E⊗e Jahn–Teller model with spin–orbit splitting and split frequencies: lowest level of a sector

A doublet (σz = ±1, σ₊ = σ₋† = |↑⟩⟨↓|) couples to the two circular components a and b of an untruncated vibration. In units of a's quantum,
H = a†a + 2b†b + σz + 0.6(aσ₊ + a†σ₋) + 0.6(b†σ₊ + bσ₋).
Enclose the lowest energy E among the states that H connects to |0,0,↓⟩ (no quanta in a, none in b).

Bounds and percentage ranges are rounded outwards (lower ends down, upper ends up). Gaps, misses and percentage errors come from the printed numbers.

aσ₊ annihilates |0,0,↓⟩, and b†σ₊ and a†σ₋ alternately generate |0,0,↓⟩, |0,1,↑⟩, |1,1,↓⟩, |1,2,↑⟩, |2,2,↓⟩, …. In this chain d(n) = ⟨n|H|n⟩ and β(n) = ⟨n−1|H|n⟩², counting sites from 0.
|j,j,↓⟩: d(2j) = j + 2j − 1 = 3j − 1, β(2j) = 0.36j.
|j,j+1,↑⟩: d(2j+1) = j + 2(j+1) + 1 = 3j + 3, β(2j+1) = 0.36(j+1).
Thus d = −1, 3, 2, 6, 5, 9, 8, 12, … and β = 0, 0.36, 0.36, 0.72, 0.72, 1.08, 1.08, 1.44, ….

For any weight q > 0, a link can lower the energy by at most qψ(n)² + (β/q)ψ(n−1)², by a completed square. So H ≥ diag R, with R(n) = d(n) − q(n) − β(n+1)/q(n+1) and q(0) = 0. The weights q(2j) = 3j and q(2j+1) = 3(j+1) give
R(2j) = 3j − 1 − 3j − 0.12 = −1.12,
R(2j+1) = 3j + 3 − 3(j+1) − 0.12 = −0.12.
So R = −1.12, −0.12, −1.12, −0.12, −1.12, … and E ≥ R(0) = −1.12.

Now keep sites 0 to 3 exact. For the tail, q(2j) = 2.5j and q(2j+1) = 2.5(j+1) give
R(2j) = 3j − 1 − 2.5j − 0.144 = 0.5j − 1.144,
R(2j+1) = 3j + 3 − 2.5(j+1) − 0.144 = 0.5j + 0.356.
Beyond site 3, R(n) ≥ R(4) = −0.144 ≥ x = −1.0908, so there the pivots of H − x, eliminated inwards by p(n) = d(n) − x − β(n+1)/p(n+1), are at least q(n). From q(4) = 5, rounding down:
p(3): 7.0908 − 0.72/5 → 6.9468
p(2): 3.0908 − 0.72/6.9468 → 2.9871
p(1): 4.0908 − 0.36/2.9871 → 3.9702
p(0): 0.0908 − 0.36/3.9702 → 0.0001
All are positive, so E ≥ −1.0908. The state ψ = (100, −15, 3) has Σψ² = 10234 and Σdψ² = −10000 + 675 + 18 = −9307, and the links subtract 2(1500√0.36 + 45√0.36) ≥ 1854, so ⟨H⟩ ≤ (−9307 − 1854)/10234 ≤ −1.0905.

The coupling lowers the level by S = d(0) − E ≈ 0.0907. Each row is a separate certificate, whose pivots keep more digits than the worked ones.
last site kept | lower (pivots) | upper (chain cut there) | gap/S | time
1 | −1.0913 | −1.0880 | 0.036 | 2 ms
2 | −1.09072 | −1.09058 | 0.0015 | 2 ms
3 | −1.0906766 | −1.0906746 | 2.2e-5 | 2 ms
4 | −1.090676243 | −1.090676204 | 4.3e-7 | 3 ms

The bound −1.12 misses by 32% of S, of which 76% is ⟨R⟩ − R(0) and 24% the dropped squares. Uncertified, ⟨a†a⟩ ≈ 9.14e-4, ⟨b†b⟩ ≈ 0.0232 and ⟨σz⟩ ≈ −0.955.

Second-order perturbation theory about site 0 gives −1 − 0.36/4 ≈ −1.090000, which is too high by 0.75% of S. Fourth order adds (0.36/4²)(0.36/4 − 0.36/3) ≈ −0.000675, and the sum, −1.090675, is too high by 0.0013% to 0.0014% of S.

With the couplings scaled by λ, new round weights, and the miss and S taken from each row's upper bound:
λ | bound from the least R | E | its miss/S
0.25 | −1.00750 | [−1.00563, −1.00562] | 33%
0.5 | −1.03000 | [−1.02255, −1.02254] | 33%
1.5 | −1.2700 | [−1.2060, −1.2059] | 31%
2 | −1.480 | [−1.371, −1.370] | 30%
3 | −2.080 | [−1.865, −1.864] | 25%